Magnetization steps of spins 1 on a polyhedron of 9 quadrilaterals

All 11 sites have spin s = 1. H = Σ J Sᵢ·Sⱼ over 18 bonds:
J = 1 on the path 1–2–…–11, 1–4, 1–8, 2–9, 3–10, 4–7, 5–10, 6–11, 8–11
Bound the lowest energy E(S) of each total spin. With M the total Sᶻ, which M are provably the ground state's in H − hM?

Bounds on E(S) are rounded outwards (lower ones down, upper ones up), and the largest ε is rounded up. Gaps, steps and percentages come from the printed numbers.

The polarized state has E(11) = 18×1 = 18. A magnon Σ uᵢS⁻ᵢ lowers this by ε if εuᵢ = Σⱼ J sⱼ(uᵢ − uⱼ). Here Σⱼ J sⱼ is 3 on {1,2,3,5,6,7,9,11} and 4 on {4,8,10}, which leads to ε(ε − 2)²(ε − 3)²(ε − 5)²(ε² − 6ε + 6)(ε² − 10ε + 22) = 0. The largest ε is the top root of ε² − 10ε + 22, just under 6.7321. With each spin split into 2s spins 1/2, magnons are bosons whose hard cores and SᶻSᶻ repulsion (J > 0) only raise the energy, so E(11 − k) ≥ 18 − 6.7321k, and ε is the saturation field.

For S = 3, split H − 1.5M into solvable pieces and their symmetry images, whose minima add up to a lower bound. S(A) sums the spins on the sites A, and a ⊗ b → c gives the sizes of two spins and of their sum. M′ is a piece's own M:
  0.125 S₄·S(1,7) − 0.25M′ is least at 1 ⊗ 2 → 1: 0.125×(−3) − 0.25×1 = −0.625; likewise S₄·S(3,5), S₈·S(1,7), S₈·S(9,11), S₁₀·S(3,5) and S₁₀·S(9,11)
  0.375 S₄·S(1,3,5,7) is least at 1 ⊗ 4 → 3: 0.375×(−5) = −1.875; likewise S₈·S(1,7,9,11) and S₁₀·S(3,5,9,11)
  0.5 S(1,3)·S(2,4) − 0.5M′ is least at 2 ⊗ 2 → 0: 0.5×(−6) − 0.5×0 = −3 [6 images]
Bonds in several pieces get their full J: 2×0.5 = 1 on 1–2; 0.5 + 0.375 + 0.125 = 1 on 1–4 (and bonds equivalent by symmetry). The pieces' fields total 2×0.5 + 2×0.25 = 1.5 on 1, 3, 4, 5, 7…11; 3×0.5 = 1.5 on 2, 6. The sum is −6×0.625 − 3×1.875 − 6×3 = −27.375, so at M = S, E(S) ≥ −27.375 + 1.5S.

A moment bound minimizes ⟨H⟩ requiring only ⟨O†O⟩ ≥ 0 for spin polynomials O of a given degree (at degree 3, scalars and vectors on connected sites), and that S² acts as S(S+1) in the moments used. From degree 2 it also uses two facts about a sector's lowest state: ⟨[H, Sᵢ·Sⱼ×Sₖ]⟩ = 0, and ⟨[O, [H, O]]⟩ ≥ 0 for O = Σ c Sᵢ·Sⱼ. At S = 3 the sizes are 10 (<0.1 s), 181 (0.2 s) and 981 (2 s) moments. Certified bounds on E(S), with the pieces retuned for each S:
S | multiplets | magnons ≥ | pieces ≥ | degree 1 ≥ | degree 2 ≥ | degree 3 ≥ | trial ≤
10 | 10 | 11.267 | 11.000 | −3.999 | 11.089 | 11.267 | 11.268
9 | 55 | 4.535 | 4.000 | −9.980 | 4.838 | 5.071 | 5.093
8 | 209 | −2.197 | −2.000 | −15.342 | −0.771 | −0.520 | −0.477
7 | 605 | −8.929 | −7.715 | −20.091 | −5.737 | −5.491 | −5.435
6 | 1397 | −15.661 | −12.600 | −24.234 | −10.064 | −9.841 | −9.777
5 | 2640 | −22.393 | −17.000 | −27.774 | −13.760 | −13.571 | −13.502
4 | 4125 | −29.125 | −20.250 | −30.718 | −16.833 | −16.679 | −16.612
3 | 5313 | −35.857 | −22.875 | −33.068 | −19.288 | −19.168 | −19.108
2 | 5500 | −42.589 | −23.000 | −34.828 | −21.125 | −21.034 | −20.989
1 | 4213 | −49.321 | −23.000 | −36.001 | −22.318 | −22.260 | −22.250
0 | 1585 | −56.054 | −23.000 | −31.077 | −20.029 | −19.865 | −19.800

Relative to the spectrum's width, about 18 + 22.25 = 40.25, the worst gaps to the trial energies are 90% for magnons (at S = 0), 9.4% for pieces (at S = 3), 38% for degree 1 (at S = 10), 0.75% for degree 2 (at S = 7) and 0.17% for degree 3 (at S = 5).

M = S is lowest wherever its trial energy − hS is below the lower bound − hS′ of every other spin S′. That proves these steps below saturation:
  M = 1 between h = 0 and −21.034 + 22.25 = 1.216
  M = 2 between h = −20.989 + 22.26 = 1.271 and −19.168 + 20.989 = 1.821
  M = 3 between h = −19.108 + 21.034 = 1.926 and −16.679 + 19.108 = 2.429
  M = 4 between h = −16.612 + 19.168 = 2.556 and −13.571 + 16.612 = 3.041
  M = 5 between h = −13.502 + 16.679 = 3.177 and −9.841 + 13.502 = 3.661
  M = 6 between h = −9.777 + 13.571 = 3.794 and −5.491 + 9.777 = 4.286
  M = 7 between h = −5.435 + 9.841 = 4.406 and −0.52 + 5.435 = 4.915
  M = 8 between h = −0.477 + 5.491 = 5.014 and 5.071 + 0.477 = 5.548
  M = 9 between h = 5.093 + 0.52 = 5.613 and 11.267 − 5.093 = 6.174
  M = 10 between h = 11.268 − 5.071 = 6.197 and 18 − 11.268 = 6.732
The widest of these, at 1/11 of the full M, spans 18% of the saturation field. With the upper and lower bounds swapped, the same test shows that S = 0 is never lowest at any h ≥ 0. The graph is bipartite, so Lieb–Mattis gives S = 1 at h = 0 without any numerics.